Ising model on the star lattice, with J₁, J₂, J₃, J₅ and h

The infinite star lattice has sites (0,−5), (−5,0), (5,0), (3,1), (1,3), (0,5), repeated with periods (4,4) and (−4,8), with metric R² = x² + xy + y². Each site has a spin σ = ±1, and H = Σ J σᵢσⱼ − Σ h σᵢ, counting each pair once, with couplings labelled by symmetry class.

class | R² | example | pairs per site
1 | 3 | (5,0) to (3,1) | 1
2 | 4 | (3,1) to (1,3) | 1/2
3 | 13 | (5,0) to (1,3) | 2
5 | 27 | (7,0) to (1,3) | 1

Bound the ground-state energy per site, E₀, for (J₁, J₂, J₃, J₅, h) = (3, 1, 1, −1, 6), (3, 2, −1, −2, 3), (10, −5, −2, −1, 3), (20, 5, 5, 1, 3), (−10, 4, 4, 3, 13) and (6, 5, 5, −2, 2).

With spatial averages M = ⟨σ⟩ and C = ⟨σᵢσⱼ⟩, the energy per site is E = J₁C₁ + (1/2)J₂C₂ + 2J₃C₃ + J₅C₅ − hM. An inequality that holds in every state of a small cluster can be averaged over all the cluster's symmetry images. That makes it a linear constraint on these moments in any configuration, periodic or not. Below, a, b, c, … are the values on a cluster's sites, in order, and brackets give the classes of their pairs. Each step adds a constraint that the last optimum violates, and minimizes E again. The steps were picked from a wider search, with the final certificate known.

For (3, 1, 1, −1, 6), E = −6M + 3C₁ + (1/2)C₂ + 2C₃ − C₅. Term by term, E ≥ −25/2 at the moments (M, C₁, C₂, C₃, C₅) = (1, −1, −1, −1, 1).
On the pair a (5,0), b (3,1) [in class 1], L₁ = ⟨(1−a)(1−b)⟩ = 1 − 2M + C₁ ≥ 0. It was −2 at the last optimum; now linear programming gives E ≥ −13/2 at (1, 1, −1, −1, 1).
On (3,1), (1,3) [in class 2], L₂ = ⟨(1−a)(1−b)⟩ = 1 − 2M + C₂ ≥ 0. It was −2, but (0, −1, −1, −1, 1) still reaches −13/2.
On the triangle a (4,−1), b (5,0), c (1,3) [ab in class 1; ac, bc in 3], ⟨(a+b+c)²⟩ = 3 + 2C₁ + 4C₃ ≥ 1, as the sum is odd, so L₃ = 1 + C₁ + 2C₃ ≥ 0. It was −2; now E ≥ −11/2 at (1, 1, 1, −1, 1).
On (5,0), (1,3) [in class 3], L₄ = ⟨(1−a)(1−b)⟩ = 1 − 2M + C₃ ≥ 0. It was −2; now E ≥ −29/6 at (1/3, −1/3, −1/3, −1/3, 1).
On a (4,−1), b (5,0), c (3,1), d (1,3) [ab, ac, bc in 1; cd in 2; ad, bd in 3], ⟨(a+b+c+d−1)²⟩ = 5 − 8M + 6C₁ + 2C₂ + 4C₃ ≥ 1, so L₅ = 2 − 4M + 3C₁ + C₂ + 2C₃ ≥ 0. It was −4/3; now E ≥ −25/6 at (1/3, −1/3, 1, −1/3, 1).
On (7,0), (3,1), (1,3) [bc in 2; ab in 3; ac in 5], (a+b−c)² ≥ 1 gives L₆ = 1 − C₂ + C₃ − C₅ ≥ 0. It was −4/3; now E ≥ −4 at (1/2, 0, 0, 0, 1).
The certificate is E + 4 = (9/8)L₁ + (5/8)L₄ + (5/8)L₅ + (1/8)L₆ + (7/8)(1 − C₅), in which no term is negative. From above, a search of periodic cells suggests σ = −1 only at (−1,−3), (4,−3), (7,0), (−4,3), (1,3), (1,8), with periods (8,8), (−8,16) (24-site cell). Per cell 12 of 24, 6 of 12, 24 of 48 and 0 of 24 pairs are antiparallel, which matches the optimum, so E₀ = −4.
Relative to the ordering energy (a uniformly random configuration’s energy minus this one’s), 4, the gap went 213%, 63%, 63%, 38%, 21%, 4.2%, 0, and dropping one constraint reopens it to 38% (L₁), 21% (L₅) or 4.2% (L₆). Dropping just L₄ costs nothing. For general couplings the multipliers are (2J₁ − 3J₂ − 12J₃ + 3h)/8 on L₁, (J₂ + 4J₃ + 3h − 6J₁)/8 on L₄, (2J₁ + J₂ + 4J₃ − h)/8 on L₅, (2J₁ − 3J₂ + 4J₃ − h)/8 on L₆ and (3J₂ + h − 2J₁ − 4J₃ − 8J₅)/8 on (1 − C₅). Varying J₂ alone, the proof holds for −4/3 ≤ J₂ ≤ 4/3. Below −4/3 the structure is beaten by σ = −1 only where x ≡ 0 mod 2 (6-site cell), with moments (1/3, −1/3, 1, −1/3, −1/3).

For (3, 2, −1, −2, 3), E = −3M + 3C₁ + C₂ − 2C₃ − 2C₅. With L₁ to L₆, E ≥ −8 at (0, −1, −1, 1, 1).
On the sites of L₆, (b+c−a)² ≥ 1 gives L₇ = 1 + C₂ − C₃ − C₅ ≥ 0. It was −2; now E ≥ −6 at (0, −1, 1, 1, 1).
On (4,−1), (5,0), (3,1) [all pairs in class 1], (a+b+c)² ≥ 1 gives L₈ = 1 + 3C₁ ≥ 0. It was −2; now E ≥ −5 at (1/3, −1/3, 1, 1, 1).
On the sites of L₃, (a+b−c)² ≥ 1 gives L₉ = 1 + C₁ − 2C₃ ≥ 0. It was −4/3; now E ≥ −13/3 at (1/3, −1/3, 1/3, 1/3, 1).
On the sites of L₅, ⟨(a+b+c−d−1)²⟩ = 5 − 4M + 6C₁ − 2C₂ − 4C₃ ≥ 1, so L₁₀ = 2 − 2M + 3C₁ − C₂ − 2C₃ ≥ 0. It was −2/3; now E ≥ −37/9 at (1/3, −1/3, 1/9, 1/9, 1).
The certificate is E + 37/9 = (7/6)L₁ + (4/3)L₇ + (5/18)L₈ + (1/3)L₁₀ + (2/3)(1 − C₅). Take σ = −1 only where x ≡ 0 mod 3 (18-site cell). Per cell 12 of 18, 4 of 9, 16 of 36 and 0 of 18 pairs are antiparallel, which matches the optimum, so E₀ = −37/9.
Relative to the ordering energy, 37/9, the gap went 95%, 46%, 22%, 5.4%, 0, and dropping one constraint reopens it to 2.2% (L₁), 22% (L₇) or 5.4% (L₁₀). Dropping just L₈ costs nothing. As C₂ = 1/9 + (1/3)L₁ + (2/3)L₇ + (2/9)L₈ − (1/3)L₁₀ − (2/3)(1 − C₅), any configuration within ε of E₀ has 1/9 − ε ≤ C₂ ≤ 1/9 + (4/5)ε.

For (10, −5, −2, −1, 3), E = −3M + 10C₁ − (5/2)C₂ − 4C₃ − C₅. With L₁ to L₁₀, E ≥ −13/2 at (0, −1/3, 1/3, 1/3, 1).
The certificate is E + 13/2 = L₆ + (3/2)L₈ + L₉ + (3/2)L₁₀. Take σ = −1 only where x − y ≡ 1, 2, 3 mod 8 (12-site cell). Per cell 8 of 12, 2 of 6, 8 of 24 and 0 of 12 pairs are antiparallel, which matches the optimum, so E₀ = −13/2.
Relative to the ordering energy, 13/2, dropping one constraint reopens the gap to 10% (L₆), 46% (L₈), 21% (L₉) or 31% (L₁₀). For general couplings the multipliers are (−J₂ − h)/2 on L₆, (4J₁ + J₂ + 4J₃ − 3h)/12 on L₈, (−J₂ − 4J₃ − 3h)/4 on L₉, h/2 on L₁₀ and (J₂ − 2J₅ + h)/2 on (1 − C₅). Varying J₅ alone, the proof holds for J₅ ≤ −1.

For (20, 5, 5, 1, 3), E = −3M + 20C₁ + (5/2)C₂ + 10C₃ + C₅. With L₁ to L₁₀, E ≥ −13 at (−1/6, −1/3, −1, −1/3, −1).
On a (4,−1), b (5,0), c (7,0), d (3,1), e (1,3) [ab, ad, bd in 1; bc, de in 2; ac, ae, be, cd in 3; ce in 5], ⟨(a+b+c+d+e)²⟩ = 5 + 6C₁ + 4C₂ + 8C₃ + 2C₅ ≥ 1, so L₁₁ = 2 + 3C₁ + 2C₂ + 4C₃ + C₅ ≥ 0. It was −10/3; now E ≥ −121/12 at (1/4, −1/3, 2/3, −1/3, −1).
On (7,0), (1,3) [in class 5], L₁₂ = ⟨(1−a)(1−b)⟩ = 1 − 2M + C₅ ≥ 0. It was −1/2; now E ≥ −301/30 at (1/5, −1/3, 7/15, −1/3, −3/5).
On the sites of L₁₁, ⟨(2a+b+c+d+e−1)²⟩ = 9 − 12M + 10C₁ + 4C₂ + 12C₃ + 2C₅ ≥ 1, so L₁₃ = 4 − 6M + 5C₁ + 2C₂ + 6C₃ + C₅ ≥ 0. It was −8/15; now E ≥ −179/18 at (1/9, −1/3, 1/9, −1/3, 1/9).
The certificate is E + 179/18 = (7/3)L₃ + (1/2)L₅ + (77/18)L₈ + (5/6)L₁₁ + (1/6)L₁₃. Take σ = −1 only where x ≡ 0, 3, 5, 8 mod 12 (18-site cell). Per cell 12 of 18, 4 of 9, 24 of 36 and 8 of 18 pairs are antiparallel, which matches the optimum, so E₀ = −179/18.
Relative to the ordering energy, 179/18, the gap went 31%, 1.4%, 0.89%, 0, and dropping one constraint reopens it to 8.9% (L₃), 2.2% (L₅), 76% (L₈), 22% (L₁₁) or 0.89% (L₁₃). The simpler choice of σ = −1 only where x + y ≡ 0, 3, 5 mod 8 (12-site cell) has moments (0, −1/3, −1/3, −1/3, 1), so the certificate's nonzero term is L₁₃ = 2/3, and it lies (1/6)·(2/3) = 1/9 above the lower bound.

For (−10, 4, 4, 3, 13), E = −13M − 10C₁ + 2C₂ + 8C₃ + 3C₅. With L₁ to L₁₃, E ≥ −148/7 at (1/7, 1, −5/7, −5/7, −5/7).
On (4,−3), (7,0), (1,3) [all pairs in class 5], (a+b+c)² ≥ 1 gives L₁₄ = 1 + 3C₅ ≥ 0. It was −8/7; now E ≥ −182/9 at (1/9, 1, −7/9, −7/9, −1/3).
On (4,−1), (7,0), (1,3) [ab, ac in 3; bc in 5], (a+b+c)² ≥ 1 gives L₁₅ = 1 + 2C₃ + C₅ ≥ 0. It was −8/9; now E ≥ −56/3 at (1/3, 1, −1/3, −1/3, −1/3).
On a (4,−3), b (7,0), c (3,1), d (1,3) [cd in 2; ac, bc in 3; ab, ad, bd in 5], ⟨(a+b+c+d−1)²⟩ = 5 − 8M + 2C₂ + 4C₃ + 6C₅ ≥ 1, so L₁₆ = 2 − 4M + C₂ + 2C₃ + 3C₅ ≥ 0. It was −4/3; now E ≥ −18 at (1/5, 1, −3/5, −3/5, 1/5).
On a (7,−7), b (5,−5), c (1,−4), d (3,−4), e (11,−3), f (4,−1), g (9,−1), k (5,0), l (3,1), m (8,1), o (8,3), p (−3,4), r (−1,4), s (0,5), t (0,7), add these lines, whose means follow the arrows:
  −6(a + c + e + o + p + t) − 9(b + d + g + m + r + s) − 10(f + k + l) → −120M
  −8(fk + fl + kl) → −24C₁
  9(ab + cd + eg + mo + pr + st) → 54C₂
  9(bf + df + gk + km + lr + ls) + 3(ad + bc + em + go + ps + rt) → 72C₃
  6(ac + af + cf + ek + eo + ko + lp + lt + pt) → 54C₅
  6(bg + dr + ms) − 6(ae + cp + ot) → 0, in a further class 8′, with R² = 48
Over 2¹⁵ states the least sum is −108, so L₁₇ = 18 − 20M − 4C₁ + 9C₂ + 12C₃ + 9C₅ ≥ 0. It was −4/5; now E ≥ −339/19 at (4/19, 1, −9/19, −11/19, 3/19).
On (5,0), (3,1), (1,3) [ab in 1; bc in 2; ac in 3], (a−b+c)² ≥ 1 gives L₁₈ = 1 − C₁ − C₂ + C₃ ≥ 0. It was −2/19; now E ≥ −71/4 at (1/4, 1, −1/2, −1/2, 1/6).
The certificate is E + 71/4 = (13/4)L₄ + (1/16)L₁₆ + (5/16)L₁₇ + (7/8)L₁₈ + (63/8)(1 − C₁). Take σ = −1 only at (−4,−9), (−3,−8), (0,−5), (1,−4), (−1,−3), (−8,−1), (9,−1), (−7,0), (7,0), (−9,1), (8,1), (15,1), (1,3), (−1,4), (0,5), (5,7), (3,8), (4,9), with periods (−8,16), (20,8) (48-site cell). Per cell 0 of 48, 18 of 24, 72 of 96 and 20 of 48 pairs are antiparallel, which matches the optimum, so E₀ = −71/4.
Relative to the ordering energy, 71/4, the gap went 19%, 14%, 5.2%, 1.4%, 0.52%, 0, and dropping one constraint reopens it to 0.28% (L₁₆), 1.4% (L₁₇) or 0.52% (L₁₈). Dropping just L₄ costs nothing. The simpler choice of σ = −1 only where x − y ≡ 1, 2, 4, 5 mod 18 (18-site cell) has moments (1/3, 1, −1/3, −1/3, 1/9), so the certificate's nonzero term is L₁₇ = 4/3, and it lies (5/16)·(4/3) = 5/12 above the lower bound.

For (6, 5, 5, −2, 2), E = −2M + 6C₁ + (5/2)C₂ + 10C₃ − 2C₅. With L₁ to L₁₈, E ≥ −87/10 at (1/5, 1/5, −3/5, −3/5, 1).
On a (7,−7), b (5,−5), c (1,−4), d (3,−4), e (4,−3), f (11,−3), g (9,−1), k (7,0), l (8,1), m (1,3), o (8,3), p (−3,4), r (−1,4), s (0,5), t (0,7), add:
  −6(b + d + g + l + r + s) − 9(a + c + f + o + p + t) − 10(e + k + m) → −120M
  6(bd + be + de + gk + gl + kl + mr + ms + rs) → 54C₁
  9(ab + cd + fg + lo + pr + st) → 54C₂
  9(ae + ce + fk + ko + mp + mt) + 3(ad + bc + fl + go + ps + rt) → 72C₃
  −8(ek + em + km) → −24C₅
  6(af + cp + ot) − 6(bg + dr + ls) → 0, in class 8′
Over 2¹⁵ states the least sum is −108, so L₁₉ = 18 − 20M + 9C₁ + 9C₂ + 12C₃ − 4C₅ ≥ 0. It was −4/5; now E ≥ −121/14 at (1/7, 3/7, −5/7, −5/7, 1).
The certificate is E + 121/14 = (2/7)L₂ + (75/14)L₃ + (11/7)L₇ + (1/14)L₁₉ + (1/7)(1 − C₅). Take σ = −1 only at (1,−21), (5,−17), (4,−13), (9,−13), (3,−11), (8,−11), (−4,−9), (13,−9), (−3,−8), (11,−8), (−5,−7), (12,−7), (0,−5), (5,−5), (15,−4), (−1,−3), (4,−3), (−8,−1), (9,−1), (−17,0), (−7,0), (7,0), (17,0), (3,1), (15,1), (−4,3), (1,3), (−13,4), (−3,4), (9,4), (−12,5), (7,5), (0,7), (−9,8), (1,8), (−8,9), (4,11), (−5,12), (5,12), (−9,13), (−4,13), (0,17), with periods (16,16), (−16,32) (96-site cell). Per cell 40 of 96, 38 of 48, 152 of 192 and 0 of 96 pairs are antiparallel, and the moments are (1/8, 1/6, −7/12, −7/12, 1), so −121/14 ≤ E₀ ≤ −205/24. The gap, (2/7)·(1/6) + (1/14)·(3/4) = 17/168, comes from L₂ = 1/6 and L₁₉ = 3/4. The search did not close it.
Relative to the ordering energy, 205/24, the gap went 1.9%, 1.2%, and dropping one constraint widens it to 1.9% (L₁₉). Dropping just L₂, L₃ or L₇ costs nothing. The simpler choice of σ = −1 only where x − y ≡ 1 mod 3 (6-site cell) has moments (0, 1, −1, −1, 1), so the certificate's nonzero term is L₁₉ = 2, and it lies (1/14)·2 = 1/7 above the lower bound.

The searches whose results were kept took 1 s.